Ground-state bootstrap of a loop of three Josephson junctions

Superconducting islands 1 and 2 and the ground, 0, are joined by the junctions 1–0 (area 0.5), 1–2 (area 0.5) and 2–0. A junction of the default area, 1, has capacitance C and Josephson energy 1, in units of e²/2C. H = 4nᵀc⁻¹n + V, where c is the capacitance matrix in units of C, nⱼ = −i ∂/∂φⱼ counts Cooper pairs, with no cut-off, and
  V = −0.5 cos φ₁ − cos φ₂ − 0.5 cos(φ₁ − φ₂).
Bound the ground energy E₀ on both sides.

Bounds, including derived ones, are rounded outwards (lower ones down, upper ones up). Gaps and growth factors come from the printed numbers, and keep two significant digits.

Here c = [1, −0.5; −0.5, 1.5], so the charging energy is 4.8n₁² + 3.2n₁n₂ + 3.2n₂². The ground state is invariant under (φ₁, φ₂) → (−φ₁, −φ₂). For an angle θ, write i[H, θ] = 2κm with [θ, m] = i, and V′ = i[m, V]. The stationarity of m sin tθ is the recursion 2κt⟨m cos tθ m⟩ = ⟨V′ sin tθ⟩ − ½κt³⟨cos tθ⟩. For instance, at t = 1:
  θ = φ₁: κ = 4.8, m = (3n₁ + n₂)/3, V′ = (3 sin φ₁ + 2 sin φ₂ + 2 sin(φ₁ − φ₂))/6
    ⟨m cos θ m⟩ = (15 − 144⟨cos φ₁⟩ + 10⟨cos φ₂⟩ − 15⟨cos 2φ₁⟩ − 10⟨cos(φ₁ + φ₂)⟩ + 10⟨cos(φ₁ − φ₂)⟩ − 10⟨cos(2φ₁ − φ₂)⟩)/576
  θ = φ₁ − φ₂: κ = 4.8, m = (2n₁ − n₂)/3, V′ = (2 sin φ₁ − 2 sin φ₂ + 3 sin(φ₁ − φ₂))/6
    ⟨m cos θ m⟩ = (15 + 10⟨cos φ₁⟩ + 10⟨cos φ₂⟩ − 144⟨cos(φ₁ − φ₂)⟩ − 10⟨cos(2φ₁ − φ₂)⟩ − 10⟨cos(φ₁ − 2φ₂)⟩ − 15⟨cos(2φ₁ − 2φ₂)⟩)/576
  θ = φ₂: κ = 3.2, m = 0.5n₁ + n₂, V′ = 0.25 sin φ₁ + sin φ₂ − 0.25 sin(φ₁ − φ₂)
    ⟨m cos θ m⟩ = (20 + 5⟨cos φ₁⟩ − 64⟨cos φ₂⟩ − 5⟨cos(φ₁ + φ₂)⟩ + 5⟨cos(φ₁ − φ₂)⟩ − 20⟨cos 2φ₂⟩ − 5⟨cos(φ₁ − 2φ₂)⟩)/256

For a real periodic F, H is the local energy ε = (H exp F)/exp F plus a positive form in the operators ∂ⱼ − ∂ⱼF. Take
  F = 0.11 cos φ₁ + 0.26 cos φ₂ + 0.11 cos(φ₁ − φ₂)
  ∂₁F = −0.11 sin φ₁ − 0.11 sin(φ₁ − φ₂)
  ∂₂F = −0.26 sin φ₂ + 0.11 sin(φ₁ − φ₂)
  ε = −0.16624 − 0.01776 cos φ₁ − 0.20672 cos φ₂ + 0.02904 cos 2φ₁ + 0.04576 cos(φ₁ + φ₂) − 0.01776 cos(φ₁ − φ₂) + 0.10816 cos 2φ₂ + 0.03872 cos(2φ₁ − φ₂) + 0.04576 cos(φ₁ − 2φ₂) + 0.02904 cos(2φ₁ − 2φ₂)
A sum of squares proves ε ≥ −0.4, so E₀ ≥ −0.4. With more harmonics,
  F = 0.11 cos φ₁ + 0.32 cos φ₂ − 0.01 cos(φ₁ + φ₂) + 0.11 cos(φ₁ − φ₂) − 0.01 cos 2φ₂ − 0.01 cos(φ₁ − 2φ₂)
  ε = −0.22368 − 0.01392 cos φ₁ + 0.01984 cos φ₂ + 0.02728 cos 2φ₁ − 0.05216 cos(φ₁ + φ₂) − 0.01392 cos(φ₁ − φ₂) + 0.03936 cos 2φ₂ − 0.00704 cos(2φ₁ + φ₂) + 0.0384 cos(2φ₁ − φ₂) − 0.01888 cos(φ₁ + 2φ₂) − 0.05216 cos(φ₁ − 2φ₂) − 0.02016 cos 3φ₂ + 0.00056 cos(2φ₁ + 2φ₂) + 0.02728 cos(2φ₁ − 2φ₂) + 0.00096 cos(φ₁ + 3φ₂) − 0.01888 cos(φ₁ − 3φ₂) + 0.00064 cos 4φ₂ − 0.00704 cos(2φ₁ − 3φ₂) + 0.00096 cos(φ₁ − 4φ₂) + 0.00056 cos(2φ₁ − 4φ₂)
Now ε ≥ −0.34, so E₀ ≥ −0.34.

At level L, an operator O combines products of up to L of V's exponentials, and of up to L − 1 with one nⱼ. Every state has ⟨O†O⟩ ≥ 0, and the ground state is stationary and has ⟨O†[H, O]⟩ ≥ 0 too. The least and greatest ⟨H⟩ that they allow bound E₀, by exactly checked semidefinite duals. The gap is from the lower bound to the best trial energy, relative to the energy gained from V, −E₀ ≈ 0.222.

L | operators | lower, from ⟨O†O⟩ alone | lower | upper | gap | seconds
1 | 9 | −0.397 | −0.249 | none | 0.12 | 0.09
2 | 33 | −0.2262 | −0.222330 | 1.139 | 9.9×10⁻⁵ | 0.4
3 | 75 | −0.222381 | −0.222307968 | 0.994 | 4.5×10⁻⁹ | 5

Trial states give E₀ ≤ −0.193 (a product state) and E₀ ≤ −0.222307967 (all |nⱼ| ≤ 15). The bootstrap's upper bound can't pass about 0.60, the ground energy with n shifted by (0.5, 0), whose commutators are the same. With constraints left out at level 2:

restriction | lower | distance from the best trial energy grows by
no exponential multiplies an nⱼ | −0.2259 | ×160
only multiples of one term's angle | −0.22244 | ×6.0
no product of two exponentials | −0.2287 | ×290
no new operator uses φ₁ − φ₂ | −0.2256 | ×150
no new operator uses φ₂ | −0.239 | ×760

The constraints bound other means too. The last two columns are uncertified.

mean of | certified at level 2, with ⟨H⟩ ≤ the trial energy | an optimum of ⟨O†O⟩ ≥ 0 at level 1 | product state
cos φ₁ | [0.1427, 0.1439] | 0.27 | 0.13
cos(φ₁ − φ₂) | [0.1427, 0.1439] | 0.27 | 0.041
cos φ₂ | [0.3060, 0.3082] | 0.45 | 0.31
n₁² | [0.01592, 0.01612] | 0.028 | 0.0090
n₁n₂ | [−0.00808, −0.00793] | −0.014 | 0 within 10⁻⁴
n₂² | [0.05492, 0.05562] | 0.072 | 0.049

O = −0.1 sin φ₁ − sin φ₂ + 0.1 sin(φ₁ − φ₂) has zero mean, ⟨O[H, O]⟩ ≤ 1.754 and ⟨O²⟩ ≥ 0.51, so E₁ − E₀ ≤ 3.440 (diagonalization gives 3.314). With a flux phase of π/2 on junction 1–2 instead, level 2 and a trial state put E₀ in [−0.20283, −0.20281], higher by at least 0.0194. With a flux phase of π on junction 1–2 instead, level 2 and a trial state put E₀ in [−0.18302, −0.18300], higher by at least 0.0392. Second-order perturbation theory gives −0.2083, which is provably too high.